The saturation field of the extended Hubbard model of polypentalene ladder

An infinite chain of C3H units is modelled by one π orbital on each of the sites A, B, C (carbon). Each cell's bonds, with the far end's cell offset in brackets, are of three types:
  α: A–C, C–B(1), with t = 2.4
  β: B–A(1), with t = 2.4
  γ: A–B, with t = 2.2
Coordination numbers are 3 for A and B, and 2 for C.

  H = Σ_bonds [−t T_ij + V q_i q_j] + Σ_sites (U/2) q_i²,

with T_ij = Σ_σ (c†_iσ c_jσ + h.c.) and q_i = n_i − 1. Here V = 3 and U = 8. Energies are in eV. There is n = 1 electron per site. A field adds −ω times the total Sᶻ. What is the least ω = ω_c at which the state with all spins up is a ground state?

Bounds are rounded outwards (lower ones down, upper ones up), and Lanczos's values of Δ up. Percentages come from the printed bounds.

A lower bound on ω_c. The polarized state cannot hop, and is an eigenstate of H with energy 0 per site. If one flipped spin changes H by Δ, a dilute gas of them wins for ω < −Δ. Apply S⁻_A − S⁻_B, summed over the cells R with phase exp(ikR) at k = 0. Lanczos's recursion from this state has the diagonal elements 0, 5, 8, ≈7.9774, ≈7.3086 and squared couplings 53.92, 311112/8425, ≈35.108, ≈22.902. Numbers marked ≈ are rounded from exact fractions, which the later steps use. Two vectors give Δ = 2.5 − √(6.25 + 53.92) ≤ −5.2569, and further ones −6.2377, −6.4433 and −6.4751.
A larger basis has every configuration, up to translation, that H reaches in a few steps from a flip within one site. With 147 of them, the lowest Δ is about −6.484 at k = 0, −6.550 at π/6, −6.627 at π/3, −6.571 at π/2, −6.329 at 2π/3, −5.909 at 5π/6 and −5.549 at π. At k = π/3 the proved bounds are:
steps | configurations | ω_c is at least
1 | 11 | 5.3767
2 | 25 | 6.4333
3 | 39 | 6.5943
4 | 51 | 6.6203
6 | 75 | 6.6268
9 | 111 | 6.6271
Going on to 147 configurations adds nothing at this precision.
The flip can also fall apart. A hole at k = 5π/12 changes H by at most −1.3038, and a distant down electron at k = 0 by at most −2.4000, so ω_c ≥ 3.7038, which is no better.

An upper bound. Spread the terms of one cell of H − ωSᶻ − μ Σ q_i over equivalent places in a cluster operator h, or in several (I, II, …). The whole is then a positive sum of symmetric copies of these, so if all spins up is lowest in each, it is an exact ground state. The table has the least ω for which this was proved, with each type of term's total shared equally and with the shares optimized. In equal sharing, each of several clusters counts once for every symmetric copy that it has per cell. The equivalent sites are A ~ B. Sites are named by position, so B1 is site B of cell 1.
row | sites | bonds | equal weights | optimized | excess over 6.6271 | seconds
(a) | A0 C0; B0 A1; A0 B0 | 1α; 1β; 1γ | 14.909 | 12.704 | 92% | 0.2
(b) | B0 A1 C1; A0 B0 C0 | 1α 1β; 1α 1γ | 11.916 | 10.792 | 63% | 0.4
(c) | A0 B0 C0 A1 | 1α 1β 1γ | 12.552 | 10.092 | 52% | 0.2
(d) | B0 A1 B1 C1 | 1α 1β 1γ | 13.695 | 9.349 | 41% | 0.2
(e) | A0 B0 C0 A1 B1 | 2α 1β 2γ | 9.715 | 8.355 | 26% | 0.4
(f) | A0 C0 A1 B1 A2 | 2α 1β 1γ | 12.856 | 8.653 | 31% | 0.6
(g) | A0 B0 C0 A1 B1 C1 | 3α 1β 2γ | 10.756 | 7.825 | 18% | 2
(h) | B0 C0 A1 B1 C1 A2 | 2α 2β 1γ | 13.467 | 8.589 | 30% | 1
(i) | C0 A1 B1 C1 A2 B2 C2 | 4α 1β 2γ | 11.117 | 7.556 | 14% | 5

Row (a), with sites numbered from 1 as listed, has bonds α 12 in I, β 12 in II and γ 12 in III. At ω = 12.71 and μ = 0, take
  h on I = −4.8 T_12 + 0.21 q_1² + 4 q_2² + 6 q_1 q_2 − 8.715 Sᶻ_1 − 12.71 Sᶻ_2.
  h on II = −2.4 T_12 + 3.934(q_1² + q_2²)/2 + 3 q_1 q_2 − 8.715(Sᶻ_1 + Sᶻ_2)/2.
  h on III = −2.2 T_12 + 3.856(q_1² + q_2²)/2 + 3 q_1 q_2 − 7.99(Sᶻ_1 + Sᶻ_2)/2.
All spins up has −10.7125, −4.3575 and −3.995. With Sᶻ lower by ½, 1, 3/2, … the lowest levels exceed that by about 1.86, 0.005, 13.29, 21.43 on I; 1.75, 0.002, 6.10, 8.72 on II; 1.73, 0.002, 5.72, 7.99 on III. So ω_c ≤ 12.71. The table's 12.704 has a separate certificate, not shown, with less rounded coefficients.

Row (b) has bonds α 23, β 12 in I and α 13, γ 12 in II. At ω = 10.8 and μ = 0, take
  h on I = −2.356 T_23 − 2.4 T_12 − 0.426 q_1² + 4.462 q_2² + 2.23 q_3² + 3.562 q_2 q_3 + 3 q_1 q_2 − 4.368 Sᶻ_1 − 6.751 Sᶻ_2 − 5.301 Sᶻ_3.
  h on II = −2.444 T_13 − 2.2 T_12 + 3.89 q_1² + 0.074 q_2² + 1.77 q_3² + 2.438 q_1 q_3 + 3 q_1 q_2 − 6.477 Sᶻ_1 − 4.004 Sᶻ_2 − 5.499 Sᶻ_3.
All spins up has −8.21 and −7.99. The levels exceed that by about 0.75, 0.004, 2.47, 4.88, 12.27, 16.42 on I; 0.99, 0.004, 2.64, 4.82, 12.10, 15.98 on II. So ω_c ≤ 10.8. The table's 10.792 has a separate certificate.

Row (d) has bonds α 24, β 12, γ 23. At ω = 9.35 and μ = 0, take
  h = −4.8 T_24 − 2.4 T_12 − 2.2 T_23 + 0.454 q_1² + 7.267 q_2² + 0.279 q_3² + 4 q_4² + 6 q_2 q_4 + 3 q_1 q_2 + 3 q_2 q_3 − 3.342 Sᶻ_1 − 12.298 Sᶻ_2 − 3.06 Sᶻ_3 − 9.35 Sᶻ_4.
All spins up has −14.025. The levels exceed that by about 0.86, 0.0008, 1.55, 3.13, 6.60, 8.52, 22.29, 28.05. So ω_c ≤ 9.35. The table's 9.349 has a separate certificate.

Row (e) has bonds α 13 35, β 24, γ 12 45. At ω = 8.36 and μ = 0.074, take
  h = −4.8(T_13 + T_35)/2 − 2.4 T_24 − 2.2(T_12 + T_45)/2 + 2.87(q_1² + q_5²)/2 + 5.13(q_2² + q_4²)/2 + 4 q_3² + 6(q_1 q_3 + q_3 q_5)/2 + 3 q_2 q_4 + 3(q_1 q_2 + q_4 q_5)/2 − 0.161(q_1 + q_5)/2 + 0.013(q_2 + q_4)/2 − 0.074 q_3 − 7.562(Sᶻ_1 + Sᶻ_5)/2 − 9.158(Sᶻ_2 + Sᶻ_4)/2 − 8.36 Sᶻ_3.
All spins up has −12.54. The levels exceed that by about 0.88, 0.003, 0.83, 0.51, 2.47, 4.05, 9.95, 12.86, 20.96, 25.08. So ω_c ≤ 8.36. The table's 8.355 has a separate certificate.

Row (i) is best, and equal weights reach only 9.715. Result: 6.6271 ≤ ω_c ≤ 7.556 eV. So no larger complex can lie more than 0.9289 per flip below the best of the trial states. The upper bound comes from row (i), by a separate certificate that is not shown.